Quenched free energy of a disordered Widom–Rowlinson chain

Two species share an infinite chain, one particle to a site, and unlike ones may not be neighbours. A step adds a site, with weight u or v for a particle of the first or second species, or w if it is empty. Steps are independently of type A with (u, v, w) = (1, 1, 5), B with (u, v, w) = (5, 1, 1) or C with (u, v, w) = (1, 5, 1), equally likely. Bound γ = lim ⟨ln Z⟩/N = −βf per step.

Bounds are rounded outwards (lower ones down, upper ones up), and the gaps between them come from the printed numbers.

The state is the last site: empty, first or second species. From the old state (row) to the new (column), the transfer matrices are A = [5 1 1; 5 1 0; 5 0 1], B = [1 5 1; 1 5 0; 1 0 1] and C = [1 1 5; 1 1 0; 1 0 5].

By Jensen, averaging Z itself bounds γ from above: (1/3)A + (1/3)B + (1/3)C = [7 7 7; 7 7 0; 7 0 7]/3 has the characteristic polynomial 27λ³ − 189λ² + 147λ + 343 and top eigenvalue (7 + 7√2)/3 ≈ 5.6332, so γ ≤ 1.7287. Multiplying each type's matrix by some c > 0 only adds ⟨ln c⟩ to γ, but can improve this annealed bound (Morita). Annealing shifts the types' frequencies to 0.4286, 0.2857 and 0.2857, and c = (2, 3, 3) counters that. It gives [16 20 20; 16 20 0; 16 0 20]/3, with eigenvalue (18 + 2√161)/3 ≈ 14.4591, and subtracting (1/3) ln 2 + (1/3) ln 3 + (1/3) ln 3 leaves γ ≤ 1.7079. Such weights on runs of 2 and 3 steps give 1.6974 and 1.69588. From below, ln Z is convex in the entries' logarithms, so each entry may be replaced by its geometric mean: [1.709976 1.709976 1.709976; 1.709976 1.709976 0; 1.709976 0 1.709976] has eigenvalue 4.1282, and γ ≥ 1.4178.

End the product of matrices with the column e = (1, 1, 1), which doesn't change γ. A step M after the k steps W multiplies Z by a weighted mean of the ratios of WMe's components to We's, whatever came earlier. So the mean logarithms of the least and greatest ratio bound γ.
k = 0: Ae = (7, 6, 6): 6 to 7; Be = (7, 6, 2): 2 to 7; Ce = (7, 2, 6): 2 to 7. So (1/3) ln 6 + (2/3) ln 2 ≤ γ ≤ ln 7, or 1.059 ≤ γ ≤ 1.946.
k = 1: AAe = (47, 41, 41): 47/7 to 41/6; ABe = (43, 41, 37): 43/7 to 41/6; ACe = (43, 37, 41): 43/7 to 41/6; BAe = (43, 37, 13): 43/7 to 13/2; BBe = (39, 37, 9): 9/2 to 37/6; BCe = (23, 17, 13): 17/6 to 13/2; CAe = (43, 13, 37): 43/7 to 13/2; CBe = (23, 13, 17): 17/6 to 13/2; CCe = (39, 9, 37): 9/2 to 37/6. So 1.584 ≤ γ ≤ 1.877.
k = 2: AAAe = (317, 276, 276): 276/41 to 317/47; AABe = (293, 256, 252): 252/41 to 256/41; AACe = (293, 252, 256): 252/41 to 256/41; ABAe = (265, 252, 228): 252/41 to 265/43; ABBe = (241, 232, 204): 204/37 to 232/41; ABCe = (145, 132, 128): 132/41 to 128/37; ACAe = (265, 228, 252): 252/41 to 265/43; ACBe = (145, 128, 132): 132/41 to 128/37; ACCe = (241, 204, 232): 204/37 to 232/41; BAAe = (293, 252, 88): 88/13 to 293/43; BABe = (285, 248, 80): 80/13 to 248/37; BACe = (269, 228, 84): 228/37 to 84/13; BBAe = (241, 228, 56): 228/37 to 56/9; BBBe = (233, 224, 48): 16/3 to 224/37; BBCe = (121, 108, 36): 108/37 to 4; BCAe = (145, 108, 80): 80/13 to 108/17; BCBe = (105, 88, 40): 40/13 to 88/17; BCCe = (121, 84, 76): 84/17 to 76/13; CAAe = (293, 88, 252): 88/13 to 293/43; CABe = (269, 84, 228): 228/37 to 84/13; CACe = (285, 80, 248): 80/13 to 248/37; CBAe = (145, 80, 108): 80/13 to 108/17; CBBe = (121, 76, 84): 84/17 to 76/13; CBCe = (105, 40, 88): 40/13 to 88/17; CCAe = (241, 56, 228): 228/37 to 56/9; CCBe = (121, 36, 108): 108/37 to 4; CCCe = (233, 48, 224): 16/3 to 224/37. So 1.637 ≤ γ ≤ 1.744.

Gaps are relative to the plain annealed bound's excess over the last row's midpoint, 0.0332.
k | sequences | γ ≥ | γ ≤ | gap | time
2 | 27 | 1.637 | 1.744 | 322% | <0.01 s
3 | 81 | 1.676 | 1.716 | 120% | <0.01 s
4 | 243 | 1.688 | 1.703 | 45% | <0.01 s
5 | 729 | 1.6929 | 1.6982 | 16% | <0.01 s
6 | 2,187 | 1.6945 | 1.6965 | 6.0% | 0.01 s
7 | 6,561 | 1.69518 | 1.69590 | 2.2% | 0.04 s
8 | 19,683 | 1.69541 | 1.69567 | 0.78% | 0.1 s
10 | 177,147 | 1.695523 | 1.695558 | 0.11% | 1 s

The periodic chain ABC = [43 37 65; 41 36 55; 37 31 60] grows at 1.6328 per step, below γ. Long pure stretches, with eigenvalues 3 + √14, 6.0340 and 6.0340, give 1.8344, above γ.